A one-dimensional mixture of three Bose gases with contact repulsion

Spinless particles fill an infinite line, with ħ = 1, total density 1 and pair potentials λc δ(x − x′). We bound the ground-state energy per particle, E, at λ = 0.05, 0.2, 1 and 10.

Species | Density | Mass | c with A | c with B | c with C
A (boson) | 0.1 | 1 | 6 | 3 | 0
B (boson) | 0.5 | 1.25 | 3 | 8 | 1
C (boson) | 0.4 | 2 | 0 | 1 | 4

Bounds on E and e(γ) are rounded outwards (lower ones down, upper ones up). Gaps come from the printed numbers.

A Lieb–Liniger gas of density n, inverse mass μ and coupling g has the energy density μn³e(γ)/2, with γ = g/(μn). Here e rises from γ at weak coupling to π²/3, and is enclosed from its integral equation, at the unrounded γ. The lowest state of any symmetry is bosonic, so this is a lower bound for any set of species that share μ and g. Split H into such pieces, where the μ's of those that hold a species add to at most its 1/mass, and the g's of those that hold a pair to at most its λc. The pieces' energies add to a lower bound.

λ | Piece | n | μ | g | γ | e(γ) ≥ | Energy
0.05 | AB | 0.6 | 0.32 | 0.15 | 0.781 | 0.5271 | 0.018217
0.05 | BC | 0.9 | 0.13 | 0.05 | 0.427 | 0.3205 | 0.015187
0.05 | A | 0.1 | 0.68 | 0.15 | 2.21 | 1.119 | 0.000380
0.05 | B | 0.5 | 0.35 | 0.2 | 1.14 | 0.7071 | 0.015468
0.05 | C | 0.4 | 0.37 | 0.15 | 1.01 | 0.6457 | 0.007645
So E ≥ 0.05689.
0.2 | AB | 0.6 | 0.33 | 0.6 | 3.03 | 1.3599 | 0.04847
0.2 | BC | 0.9 | 0.15 | 0.2 | 1.48 | 0.85469 | 0.04673
0.2 | A | 0.1 | 0.67 | 0.6 | 8.96 | 2.2310 | 0.00075
0.2 | B | 0.5 | 0.32 | 0.8 | 5.00 | 1.7688 | 0.03538
0.2 | C | 0.4 | 0.35 | 0.6 | 4.29 | 1.6413 | 0.01838
So E ≥ 0.1497.
1 | AB | 0.6 | 0.43 | 3 | 11.6 | 2.414 | 0.1121
1 | BC | 0.9 | 0.28 | 1 | 3.97 | 1.577 | 0.1609
1 | A | 0.1 | 0.57 | 3 | 52.6 | 3.053 | 0.0009
1 | B | 0.5 | 0.09 | 4 | 88.9 | 3.146 | 0.0177
1 | C | 0.4 | 0.22 | 3 | 34.1 | 2.936 | 0.0207
So E ≥ 0.312.
10 | AB | 0.6 | 0.3 | 30 | 167 | 3.212 | 0.1041
10 | BC | 0.9 | 0.5 | 10 | 22.2 | 2.773 | 0.5054
10 | A | 0.1 | 0.7 | 30 | 429 | 3.259 | 0.0011
So E ≥ 0.610. Unused coupling: BB 40, CC 30.

From above, a group of species shares one Lieb–Liniger wavefunction, with μ averaged over its particles and g over its pairs. Groups that overlap are independent, and add the mean field λc n n′ for each two of their species. Separate domains divide the line; n is then the density inside one, and its energy is weighted by its share.

λ | Group | Domain (share) | n | μ | g | γ | e(γ) ≤ | Energy
0.05 | A | 1 (1) | 0.1 | 1 | 0.3 | 3.00 | 1.3522 | 0.000676
0.05 | B | 1 (1) | 0.5 | 0.8 | 0.4 | 1.00 | 0.63923 | 0.031962
0.05 | C | 1 (1) | 0.4 | 0.5 | 0.2 | 1.00 | 0.63923 | 0.010228
Mean field adds 0.017500, so E ≤ 0.06037.
0.2 | A | 1 (1) | 0.1 | 1 | 1.2 | 12.0 | 2.4349 | 0.00122
0.2 | B | 1 (1) | 0.5 | 0.8 | 1.6 | 4.00 | 1.5845 | 0.07923
0.2 | C | 1 (1) | 0.4 | 0.5 | 0.8 | 4.00 | 1.5845 | 0.02535
Mean field adds 0.07000, so E ≤ 0.1758.
1 | AB | 1 (1) | 0.6 | 5/6 | 59/9 | 13.1 | 2.492 | 0.2243
1 | C | 1 (1) | 0.4 | 0.5 | 4 | 20.0 | 2.725 | 0.0436
Mean field adds 0.2000, so E ≤ 0.468.
10 | A | 1 (0.41) | 10/41 | 1 | 60 | 246 | 3.2371 | 0.0096
10 | C | 1 (0.41) | 40/41 | 0.5 | 40 | 82.0 | 3.1352 | 0.2984
10 | B | 2 (0.59) | 50/59 | 0.8 | 80 | 118 | 3.1812 | 0.4569
So E ≤ 0.765.

Method | λ = 0.05 | λ = 0.2 | λ = 1 | λ = 10
E ≥, pieces of one species (0.03 s per λ) | 0.04285 | 0.1057 | 0.181 | 0.214
E ≥, pieces of up to two species (0.04 s) | 0.05689 | 0.1497 | 0.312 | 0.610
E ≥, pieces of up to three species (0.04 s) | 0.05689 | 0.1497 | 0.312 | 0.610
E ≤, all independent | 0.06037 | 0.1758 | 0.532 | 3.715
E ≤, one group | 0.06856 | 0.2188 | 0.611 | 1.063
E ≤, all apart | 0.11232 | 0.3283 | 0.755 | 1.077
E ≤, best grouping | 0.06037 | 0.1758 | 0.468 | 0.765
best gap/upper bound | 5.8% | 15% | 33% | 20%